Contact forces on a line: energy bounds for AABBC with masses 1 : 1 : 2

Particles on a continuous line, at zero total momentum, have H = Σpᵢ²/2mᵢ − Σgᵢⱼ δ(xᵢ − xⱼ), with ħ = 1, masses m_A = 1, m_B = 1 and m_C = 2, and couplings g_AA = 3, g_AB = 2, g_AC = 3, g_BB = −1 and g_BC = 2. Like particles are bosons. Bound the bottom E of the spectrum of AABBC, and test its stability.

Bounds given as decimals are rounded outwards (lower ones down, upper ones up), and decimal values of ε down. Percentages come from the printed numbers.

Pairs. If the kinetic energy is shared out as Σaᵢⱼpᵢⱼ², with pᵢⱼ conjugate to xᵢ − xⱼ, each attractive pair contributes at least −g²/4a. With μ the reduced mass, the naive a = 1/(8μ) drops the pairs' overall motion, and Hall and Post's a = (mᵢ + mⱼ)/(2μΣm) does not. Their optimized version also mixes spectators' momenta into each pᵢⱼ (particles are numbered alphabetically). Percentages are gaps to the best upper bound, relative to its size.
The attractive pairs AA, AB, AC and BC get a = (1/4, 1/4, 3/16, 3/16) and E ≥ −9 + 4 × (−4) + 2 × (−12) + 2 × (−16/3) = −179/3 (136%), or a = (1/3, 1/3, 3/8, 3/8) and E ≥ −27/4 + 4 × (−3) + 2 × (−6) + 2 × (−8/3) = −433/12 (43%). With p₁₂ = (p₁ − p₂)/2, p₁₃ = (p₁ − p₃)/2 + (11/90)(p₂ + p₅) + (41/270)p₄, p₁₅ = (p₁ − p₅)/2 − (5/41)(p₂ + p₃ + p₄) and p₃₅ = (p₃ − p₅)/2 − (53/230)(p₁ + p₂) − (61/230)p₄, the shares can be a = (0.46879, 0.35895, 0.42176, 0.33238), rounded down, and E ≥ −32.63 (29%).

Orderings. Cut space into the orderings of the particles, and split each contact's g into shares y and y′ for the two orderings that meet there. In one ordering, give the particles numbers u that step up by y from left to right. Completing the squares |∂ᵢΨ + 2mᵢuᵢΨ|², with Σmu shifted to 0, absorbs those shares and leaves the energy ε = −2[Σmu² − (Σmu)²/Σm], so E ≥ min ε. One choice is y = g/2. Another is Barta's, 2mᵢuᵢ = −∂ᵢ ln ψ for ψ = exp(−Σκᵢⱼ|xᵢ − xⱼ|) with κ = μg, and then ε is ψ's local energy. Mirror images are counted together.
Here κ = 3/2 (AA), 1 (AB), 2 (AC), −1/2 (BB) and 4/3 (BC).
ordering | ε for y = g/2 | 2mu from ψ | its ε
AABBC | −13 | −11/2, −5/2, 7/6, 1/6, 20/3 | −541/18
AABCB | −317/12 | −11/2, −5/2, 7/6, 4, 17/6 | −485/18
AACBB | −22 | −11/2, −5/2, 4/3, 23/6, 17/6 | −541/18
ABABC | −80/3 | −11/2, −5/6, −1/2, 1/6, 20/3 | −481/18
ABACB | −353/12 | −11/2, −5/6, −1/2, 4, 17/6 | −425/18
ABBAC | −16 | −11/2, −5/6, −11/6, 3/2, 20/3 | −529/18
ABBCA | −43/4 | −11/2, −5/6, −11/6, 8/3, 11/2 | −613/18
ABCAB | −80/3 | −11/2, −5/6, 0, 7/2, 17/6 | −461/18
ABCBA | −20 | −11/2, −5/6, 0, 5/6, 11/2 | −557/18
ACABB | −91/4 | −11/2, −8/3, 3/2, 23/6, 17/6 | −529/18
ACBAB | −103/4 | −11/2, −8/3, 11/6, 7/2, 17/6 | −517/18
BAABC | −104/3 | −17/6, −7/2, −1/2, 1/6, 20/3 | −385/18
BAACB | −151/4 | −17/6, −7/2, −1/2, 4, 17/6 | −329/18
BABAC | −34 | −17/6, −7/2, −11/6, 3/2, 20/3 | −433/18
BACAB | −34 | −17/6, −7/2, 0, 7/2, 17/6 | −365/18
BBAAC | −31 | −17/6, −23/6, −3/2, 3/2, 20/3 | −445/18
Halving is limited by BAACB, where u = (0, 1, 5/2, 4, 5) and E ≥ −2[257/4 − (33/2)²/6] = −151/4 (49%). Barta's choice is limited by ABBCA, and gives E ≥ −613/18 (35%).

Best shares. Maximizing min ε, with y + y′ ≥ g at each contact, is a convex problem, whose solution is rounded here. The last column compares its multipliers with the orderings' probabilities in the best one-term trial state, each rounded so that they add up to 1.
ordering | y | ε | probability
AABBC | 1.5, 1.643, −0.5, 1.453 | −25.49 | 0.036 / 0.033
AABCB | 1.5, 1.471, 0.664, 0.547 | −25.48 | 0.071 / 0.068
AACBB | 1.5, 1.488, 1.336, −0.5 | −25.49 | 0.084 / 0.075
ABABC | 1.928, 0.357, 0.598, 1.352 | −25.48 | 0.040 / 0.039
ABACB | 1.798, 0.529, 1.347, 0.648 | −25.49 | 0.078 / 0.080
ABBAC | 2.005, −0.5, 1.402, 1.192 | −25.48 | 0.037 / 0.035
ABBCA | 1.994, −0.5, 1.434, 1.808 | −25.49 | 0.052 / 0.045
ABCAB | 1.766, 0.753, 1.653, 0.107 | −25.48 | 0.087 / 0.087
ABCBA | 1.893, 0.566, 0.566, 1.893 | −25.47 | 0.031 / 0.028
ACABB | 1.825, 1.512, 0.955, −0.5 | −25.49 | 0.080 / 0.072
ACBAB | 1.826, 1.247, 1.045, 0.006 | −25.49 | 0.075 / 0.072
BAABC | 0.072, 1.5, 0.759, 1.229 | −25.49 | 0.056 / 0.061
BAACB | 0.202, 1.5, 1.336, 0.771 | −25.49 | 0.104 / 0.126
BABAC | −0.005, 1.046, 1.241, 1.174 | −25.48 | 0.054 / 0.055
BACAB | 0.234, 1.664, 1.664, 0.234 | −25.49 | 0.058 / 0.069
BBAAC | −0.5, 0.954, 1.5, 1.175 | −25.49 | 0.057 / 0.055
So E ≥ −25.49 (0.67%, 0.1 s).

Upper bounds. The state exp(−Σ c × gap between neighbours) is continuous if each rate c depends only on the two groups that the gap separates, and an ordering then has weight Π1/c, as does its mirror image.
Barta's ψ has c = 11/2 (A|ABBC), 17/6 (B|AABC), 20/3 (C|AABB), 8 (AA|BBC), 19/3 (AB|ABC), 49/6 (AC|ABB), 20/3 (BB|AAC) and 41/6 (BC|AAB), and the weighted mean of its ε gives E ≤ −24.93. Rates (5.2, 3.3, 6.8, 7.7, 6.6, 8, 6.6, 7.2) give −25.24, and a sum of six such terms gives −25.32 (12 s).

Result. The same method bounds the fragments, whose energies are the break-up thresholds. For the whole cluster, −25.49 ≤ E ≤ −25.32. The thresholds obey E(AABC) ≥ −18.74, E(AAC) + E(BB) ≥ −11.01, E(ABBC) ≥ −10.06 and E(AABB) ≥ −8.32, and the rest are no lower than the last, so AABBC is stable by at least 6.5.